Conserved strings in an Ising model with transverse fields on some sites on a graph of five sites and five bonds

Each site has a spin ½ with Pauli matrices X, Y, Z, and a string is a product of these. Find the lowest eigenvalue E₀, and the next, of
  (a) H = 2Z₁Z₂ + Z₂Z₃ + Z₂Z₄ + 2Z₃Z₄ + Z₄Z₅ − 2X₂
  (b) H = −3Z₁Z₂ − Z₂Z₃ − Z₂Z₄ − Z₃Z₄ − 3Z₄Z₅ − 2X₅
  (c) H = Z₁Z₂ + Z₂Z₃ + Z₂Z₄ + Z₃Z₄ + Z₄Z₅ − X₄
  (d) H = −4Z₁Z₂ − Z₂Z₃ − 4Z₂Z₄ − 4Z₃Z₄ − 4Z₄Z₅ − X₄

Lower bounds are rounded down. Percentages come from the rounded numbers as printed.

(a) A sum Σ aP of mutually anticommuting strings squares to Σ a², so it is at least −√(Σ a²). Splitting the terms into such groups,
  −2X₂ + 2Z₁Z₂ ≥ −√(4 + 4) = −2√2
  Z₂Z₃ + Z₂Z₄ + 2Z₃Z₄ + Z₄Z₅ ≥ −5 (term by term)
and E₀ ≥ −5 − 2√2 ≥ −7.8285.

The independent strings q₁ = Z₁Z₃, q₂ = Z₁Z₄ and q₃ = Z₄Z₅ commute with each other and with every term, so each can be set to ±1. Since Z₂Z₃ = q₁·Z₁Z₂, Z₂Z₄ = q₂·Z₁Z₂, Z₃Z₄ = q₁q₂, Z₄Z₅ = q₃,
  H = 2q₁q₂ + q₃ + (2 + q₁ + q₂)Z₁Z₂ − 2X₂.
Here Z₁Z₂ and X₂ anticommute. In a sector their sum is traceless, and gives a square root with either sign.

Each row is a sector. Its lowest level is the constant, if any, minus the length of each vector of coefficients.
q₁ q₂ q₃ | constant | coefficients of Z₁Z₂, X₂ | lowest level
+ + + | 3 | (4, −2) | 3 − 2√5 ≈ −1.472
+ + − | 1 | (4, −2) | 1 − 2√5 ≈ −3.472
+ − + | −1 | (2, −2) | −1 − 2√2 ≈ −3.828
+ − − | −3 | (2, −2) | −3 − 2√2 ≈ −5.828
− + + | −1 | (2, −2) | −1 − 2√2 ≈ −3.828
− + − | −3 | (2, −2) | −3 − 2√2 ≈ −5.828
− − + | 3 | (0, −2) | 1
− − − | 1 | (0, −2) | −1

Each choice of the q's and of the roots' signs holds two states. So E₀ = −3 − 2√2 ≈ −5.8284, with four states. The next level is −1 − 2√2, and the gap is 2. The first bound was 34% too low.

(b) Grouping the terms,
  −2X₅ − 3Z₄Z₅ ≥ −√(4 + 9) = −√13
  −3Z₁Z₂ − Z₂Z₃ − Z₂Z₄ − Z₃Z₄ ≥ −6 (term by term)
and E₀ ≥ −6 − √13 ≥ −9.6056.

The independent strings q₁ = Z₁Z₂, q₂ = Z₂Z₃ and q₃ = Z₂Z₄ commute with each other and with every term, so each can be set to ±1. Since Z₁Z₂ = q₁, Z₂Z₃ = q₂, Z₂Z₄ = q₃, Z₃Z₄ = q₂q₃,
  H = −3q₁ − q₂ − q₃ − q₂q₃ − 3Z₄Z₅ − 2X₅.
Here Z₄Z₅ and X₅ anticommute. In a sector their sum is traceless, and gives a square root with either sign.

q₁ q₂ q₃ | constant | coefficients of Z₄Z₅, X₅ | lowest level
+ + + | −6 | (−3, −2) | −6 − √13 ≈ −9.606
+ + − | −2 | (−3, −2) | −2 − √13 ≈ −5.606
+ − + | −2 | (−3, −2) | −2 − √13 ≈ −5.606
+ − − | −2 | (−3, −2) | −2 − √13 ≈ −5.606
− + + | 0 | (−3, −2) | −√13 ≈ −3.606
− + − | 4 | (−3, −2) | 4 − √13 ≈ 0.394
− − + | 4 | (−3, −2) | 4 − √13 ≈ 0.394
− − − | 4 | (−3, −2) | 4 − √13 ≈ 0.394

Each choice of the q's and of the roots' signs holds two states. So E₀ = −6 − √13 ≈ −9.6056, with two states. The next level is −2 − √13, and the gap is 4. The first bound was already exact.

(c) Grouping the terms,
  −X₄ + Z₂Z₄ ≥ −√(1 + 1) = −√2
  Z₁Z₂ + Z₂Z₃ + Z₃Z₄ + Z₄Z₅ ≥ −4 (term by term)
and E₀ ≥ −4 − √2 ≥ −5.4143.

The independent strings q₁ = Z₁Z₂, q₂ = Z₂Z₃ and q₃ = Z₂Z₅ commute with each other and with every term, so each can be set to ±1. Since Z₃Z₄ = q₂·Z₂Z₄, Z₄Z₅ = q₃·Z₂Z₄, Z₁Z₂ = q₁, Z₂Z₃ = q₂,
  H = q₁ + q₂ + (1 + q₂ + q₃)Z₂Z₄ − X₄.
Here Z₂Z₄ and X₄ anticommute. In a sector their sum is traceless, and gives a square root with either sign.

q₁ q₂ q₃ | constant | coefficients of Z₂Z₄, X₄ | lowest level
+ + + | 2 | (3, −1) | 2 − √10 ≈ −1.162
+ + − | 2 | (1, −1) | 2 − √2 ≈ 0.586
+ − + | 0 | (1, −1) | −√2 ≈ −1.414
+ − − | 0 | (−1, −1) | −√2 ≈ −1.414
− + + | 0 | (3, −1) | −√10 ≈ −3.162
− + − | 0 | (1, −1) | −√2 ≈ −1.414
− − + | −2 | (1, −1) | −2 − √2 ≈ −3.414
− − − | −2 | (−1, −1) | −2 − √2 ≈ −3.414

Each choice of the q's and of the roots' signs holds two states. So E₀ = −2 − √2 ≈ −3.4142, with four states. The next level is −√10, and the gap is 2 + √2 − √10 ≈ 0.2519. The first bound was 59% too low.

(d) Grouping the terms,
  −X₄ − 4Z₂Z₄ ≥ −√(1 + 16) = −√17
  −4Z₁Z₂ − Z₂Z₃ − 4Z₃Z₄ − 4Z₄Z₅ ≥ −13 (term by term)
and E₀ ≥ −13 − √17 ≥ −17.1232.

As before,
  H = −4q₁ − q₂ + (−4 − 4q₂ − 4q₃)Z₂Z₄ − X₄.

q₁ q₂ q₃ | constant | coefficients of Z₂Z₄, X₄ | lowest level
+ + + | −5 | (−12, −1) | −5 − √145 ≈ −17.042
+ + − | −5 | (−4, −1) | −5 − √17 ≈ −9.123
+ − + | −3 | (−4, −1) | −3 − √17 ≈ −7.123
+ − − | −3 | (4, −1) | −3 − √17 ≈ −7.123
− + + | 3 | (−12, −1) | 3 − √145 ≈ −9.042
− + − | 3 | (−4, −1) | 3 − √17 ≈ −1.123
− − + | 5 | (−4, −1) | 5 − √17 ≈ 0.877
− − − | 5 | (4, −1) | 5 − √17 ≈ 0.877

Each choice of the q's and of the roots' signs holds two states. So E₀ = −5 − √145 ≈ −17.0416, with two states. The next level is −5 − √17, and the gap is −√17 + √145 ≈ 7.9185. The first bound was 0.48% too low.